Temple's bound with a proved gap for an 11-site piece of the triangular lattice in the Hubbard model

The sites, with one orbital each, lie on a triangular grid:

   1
 2   3   4   5   6
       7   8   9  10
                11

The 18 nearest-neighbour bonds are 1–2–3–4–5–6, 7–8–9–10–11, 1–3, 3–7, 4–7, 4–8, 5–8, 5–9, 6–9, 6–10 and 9–11. The Hamiltonian is H = −t Σ hᵢⱼ + U Σ nᵢ↑nᵢ↓, where hᵢⱼ = Σσ (c†ᵢσ cⱼσ + h.c.) hops along a bond. Here t = 1 and U = 2, so energies are in units of t.

With seven electrons and total spin 1/2, this finite lattice model has 29,040 multiplets, with energies E₀ ≤ E₁ ≤ …. We bound E₀ from both sides, using only products of the Hamiltonian with vectors.

Bounds are rounded outwards: lower ones (including Temple's ρ) down, and upper ones (the mean energies) up. Differences and percentages come from the printed numbers.

Temple's inequality says that a state with mean energy m and variance σ² gives E₀ ≥ m − σ²/(ρ − m), provided that m < ρ ≤ E₁. It follows from ⟨(H − E₀)(H − ρ)⟩ ≥ 0. A Ritz value for E₁ is an upper bound, so it can't serve as ρ. But the repulsion is positive, so no level Eⱼ falls as U grows, and at U = 0 all are known. The one-electron levels are −3.6323, −2.6119, −1.6323, −0.5368, 0.1076, 0.6351, 1, 1.1879, 1.4907, 1.9075 and 2.0845. Listing their occupations from the lowest up, the free doublets begin:

level | occupations | energy
E₀ | 2221 | −16.2898
E₁ | 22201 | −15.6454
E₂ | 2212 | −15.1943
E₃ | 222001 | −15.1179
E₄ | 2220001 | −14.7530
E₅ | 22200001 | −14.5651
E₆–E₇ | 22111 | −14.5499
E₈ | 222000001 | −14.2623
E₉ | 2122 | −14.2147
E₁₀–E₁₁ | 221101 | −14.0224
E₁₂ | 22102 | −13.9055
E₁₃ | 2220000001 | −13.8455
E₁₄ | 22200000001 | −13.6685
E₁₅–E₁₆ | 2211001 | −13.6575
E₁₇–E₁₈ | 21211 | −13.5703

The free E₁ gives ρ = −15.646, but at U = 2 the best trial state has m = −14.500522, which is above it. So start from E₁₇ ≥ −13.571 and raise U in steps, with the start and the steps planned from the numerical low spectrum up to the final U. Eⱼ ≥ x means that at most j levels lie below x, so finding i of them in a window under x leaves at most j − i below the window, there and at all larger U. Residuals verify each value to 10⁻⁴ (3.0 s in all, without the planning).

U | known | eigenvalues found below that | conclusion
0.05 | E₁₇ ≥ −13.571 | −13.5924, −13.6085, −13.6112 | E₁₄ ≥ −13.612
0.2 | E₁₄ ≥ −13.612 | −13.6322, −13.6788, −13.7885, −13.8052 | E₁₀ ≥ −13.806
0.35 | E₁₀ ≥ −13.806 | −13.8364, −13.8831 | E₈ ≥ −13.884
0.55 | E₈ ≥ −13.884 | −13.9347, −13.9738, −14.0006, −14.1487 | E₄ ≥ −14.149
0.95 | E₄ ≥ −14.149 | −14.1535, −14.2301 | E₂ ≥ −14.231
1.45 | E₂ ≥ −14.231 | −14.2493 | E₁ ≥ −14.250

So ρ = −14.250 is valid at U = 2, whereas such a chain from E₁₂ or E₁₄ is estimated to end near −14.46 or −14.33. The trial states are Lanczos vectors grown from the free ground doublet, which has Σ⟨nᵢ↑nᵢ↓⟩ = 2×0.1137 + 0.1362 + 0.0947 + 0.1019 + 0.0641 + 0.0869 + 0.0837 + 0.0984 + 0.1037 + 0.0788 = 1.0758, and so m ≈ −16.2898 + 2×1.0758. The tridiagonal matrix begins with −14.14, −6.59, −3.12, −1.37, −0.67 on its diagonal and 1.59, 2.79, 4.89, 5.75 beside it. Lehmann's bound is Temple's for the vector of the same Krylov space that makes it highest. Widths are shares of the 0.363 that m gains in all.

Lanczos steps | m ≥ E₀ | σ² | ρ − m | Temple | width | Lehmann | width
0 | −14.138 | 2.53 | −0.112 | no bound | – | no bound | –
1 | −14.460 | 0.306 | 0.210 | −15.92 | 402% | −15.79 | 366%
2 | −14.489 | 0.0665 | 0.239 | −14.77 | 77% | −14.72 | 64%
3 | −14.495 | 0.0187 | 0.245 | −14.572 | 21% | −14.552 | 16%
4 | −14.497 | 0.00943 | 0.247 | −14.536 | 11% | −14.520 | 6.3%
6 | −14.4990 | 0.00513 | 0.2490 | −14.520 | 5.8% | −14.5061 | 2.0%
8 | −14.5000 | 0.00216 | 0.2500 | −14.5087 | 2.4% | −14.5028 | 0.77%
10 | −14.50038 | 0.000618 | 0.25038 | −14.5029 | 0.69% | −14.50133 | 0.26%
12 | −14.50048 | 0.000182 | 0.25048 | −14.50121 | 0.20% | −14.50078 | 0.083%
15 | −14.5005186 | 0.000023 | 0.2505186 | −14.500611 | 0.025% | −14.500562 | 0.012%
20 | −14.500522 | 0.00000078 | 0.250522 | −14.500526 | 0.0011% | −14.500525 | 0.00083%

Taking E₀ ≈ −14.500522, after two steps the upper bound is off by 0.012 and Temple's by 0.27. The inequality allows the admixed states to sit at ρ, 0.251 above E₀, while their typical excitation energy σ²/(m − E₀) is 0.0665/0.012 ≈ 5.5. The numerical E₁ ≈ −13.819 in place of ρ would narrow Temple's last bracket by a factor of 2.72. Temple's last bound is −14.500526, and Lehmann's best gives −14.500525 ≤ E₀ ≤ −14.500522. This doublet is nondegenerate, with the next at least 0.250522 higher.